Ground state of a quantum graph with one independent loop and seven Dirichlet ends

The wires are AB, AD, BC, CE, DF, DG, GH, HI, HJ, HK, IL, LM, LN, MN, AO, BO, CO, GO, IO, MO, NO of length 1. On each, the Hamiltonian is −d²/dx². At an end marked O, ψ = 0. At the vertices A to N, ψ is continuous and its outgoing slopes add up to zero. Bound the lowest level λ₁.

Bounds are rounded outwards (lower ones down, upper ones up), and the tabulated energies are rounded up. Gaps come from the printed bounds.

The total length is 21, and cutting CE, DF, HJ or HK would isolate a part from O, so rearrangement onto an interval with one free end gives λ₁ ≥ π²/1764 ≥ 0.00559.

The torsion function w solves −w″ = 1. Its vertex values, named after the vertices, obey Σ(own − neighbour's)/ℓ = Σℓ/2, summed over a vertex's wires, of lengths ℓ:

6A − 2B − 2D = 3
−2A + 6B − 2C = 3
−2B + 6C − 2E = 3
−2A + 6D − 2F − 2G = 3
−2C + 2E = 1
−2D + 2F = 1
−2D + 6G − 2H = 3
−G + 4H − I − J − K = 2
−2H + 6I − 2L = 3
−2H + 2J = 1
−2H + 2K = 1
−2I + 6L − 2M − 2N = 3
−2L + 6M − 2N = 3
−2L − 2M + 6N = 3

So (A, B, C, D, E, F, G, H, I, J, K, L, M, N) = (1460, 1174, 1177, 2321, 1472, 2616, 2002, 2800, 1828, 3095, 3095, 1799, 1342, 1342)/590.

wire | ℓ | w, with x from the first end | maximum | ∫w | ∫w²
AB | 1 | 146/59 + 9x/590 − x²/2 | 2.475 at x = 9/590 | 2.316 | 5.38
AD | 1 | 146/59 + 578x/295 − x²/2 | 3.934 at D | 3.288 | 10.99
BC | 1 | 587/295 + 149x/295 − x²/2 | 2.117 at x = 149/295 | 2.076 | 4.31
CE | 1 | 1177/590 + x − x²/2 | 2.495 at E | 2.328 | 5.44
DF | 1 | 2321/590 + x − x²/2 | 4.434 at F | 4.267 | 18.23
DG | 1 | 2321/590 − 12x/295 − x²/2 | 3.934 at D | 3.747 | 14.06
GH | 1 | 1001/295 + 1093x/590 − x²/2 | 4.746 at H | 4.153 | 17.40
HI | 1 | 280/59 − 677x/590 − x²/2 | 4.746 at H | 4.005 | 16.27
HJ | 1 | 280/59 + x − x²/2 | 5.246 at J | 5.079 | 25.82
HK | 1 | 280/59 + x − x²/2 | 5.246 at K | 5.079 | 25.82
IL | 1 | 914/295 + 133x/295 − x²/2 | 3.200 at x = 133/295 | 3.157 | 9.97
LM | 1 | 1799/590 − 81x/295 − x²/2 | 3.049 at L | 2.745 | 7.59
LN | 1 | 1799/590 − 81x/295 − x²/2 | 3.049 at L | 2.745 | 7.59
MN | 1 | 671/295 + x/2 − x²/2 | 2.400 at x = 1/2 | 2.358 | 5.56
AO | 1 | 146/59 − 233x/118 − x²/2 | 2.475 at A | 1.321 | 2.26
BO | 1 | 587/295 − 879x/590 − x²/2 | 1.990 at B | 1.078 | 1.49
CO | 1 | 1177/590 − 441x/295 − x²/2 | 1.995 at C | 1.081 | 1.50
GO | 1 | 1001/295 − 1707x/590 − x²/2 | 3.393 at G | 1.780 | 4.13
IO | 1 | 914/295 − 1533x/590 − x²/2 | 3.098 at I | 1.632 | 3.47
MO | 1 | 671/295 − 1047x/590 − x²/2 | 2.275 at M | 1.221 | 1.92
NO | 1 | 671/295 − 1047x/590 − x²/2 | 2.275 at N | 1.221 | 1.92

For a positive function, the least value of −w″/w is a lower bound (Barta), so λ₁ ≥ 1/max w ≥ 0.1906. As a trial state, w gives λ₁ ≤ ∫w/∫w² ≈ 56.68/191.1, at most 0.2966.

Grounding one more vertex (ψ = 0 there) gives a lowest level of at most λ₂. The new torsion function peaks at 29/6 for A, 5.106 for B, 5.191 for C, 80/19 for D, 5.220 for E, 4.714 for F, 25/8 for G, 16/5 for H, 3.924 for I, 3.808 for J, 3.808 for K, 4.430 for L, 4.884 for M and 4.884 for N. With G grounded it has A = 5/3, B = 5/3, C = 11/6, D = 11/6, E = 7/3, F = 7/3, H = 21/8, I = 9/4, J = 25/8, K = 25/8, L = 21/8, M = 33/16, N = 33/16 and peaks at J and at K, so Barta gives λ₂ ≥ 0.320.

With more digits, the energy of w is 56.6763/191.124 ≈ 0.29654, and its variance is 21/191.124 − 0.29654² ≈ 0.02194. Temple's bound is 0.29654 − 0.02194/(0.32 − 0.29654), which leaves nothing. Each further step solves −v″ = w and replaces w by v. The table gives its energy and variance, and Temple's bound both with λ₂ ≥ 0.32 and with λ₂ ≥ 0.502, which an exact count of levels proves.

step | upper | variance | lower, with 0.32 | with 0.502 | smaller gap/upper | time so far
1 | 0.2966 | 0.02194 | no bound | 0.1897 | 36% | <1 ms
2 | 0.27442 | 0.001763 | 0.2357 | 0.2666 | 2.8% | 3 ms
3 | 0.27047 | 0.000323 | 0.2639 | 0.2690 | 0.54% | 5 ms
4 | 0.26972 | 6.1×10⁻⁵ | 0.26850 | 0.26945 | 0.10% | 8 ms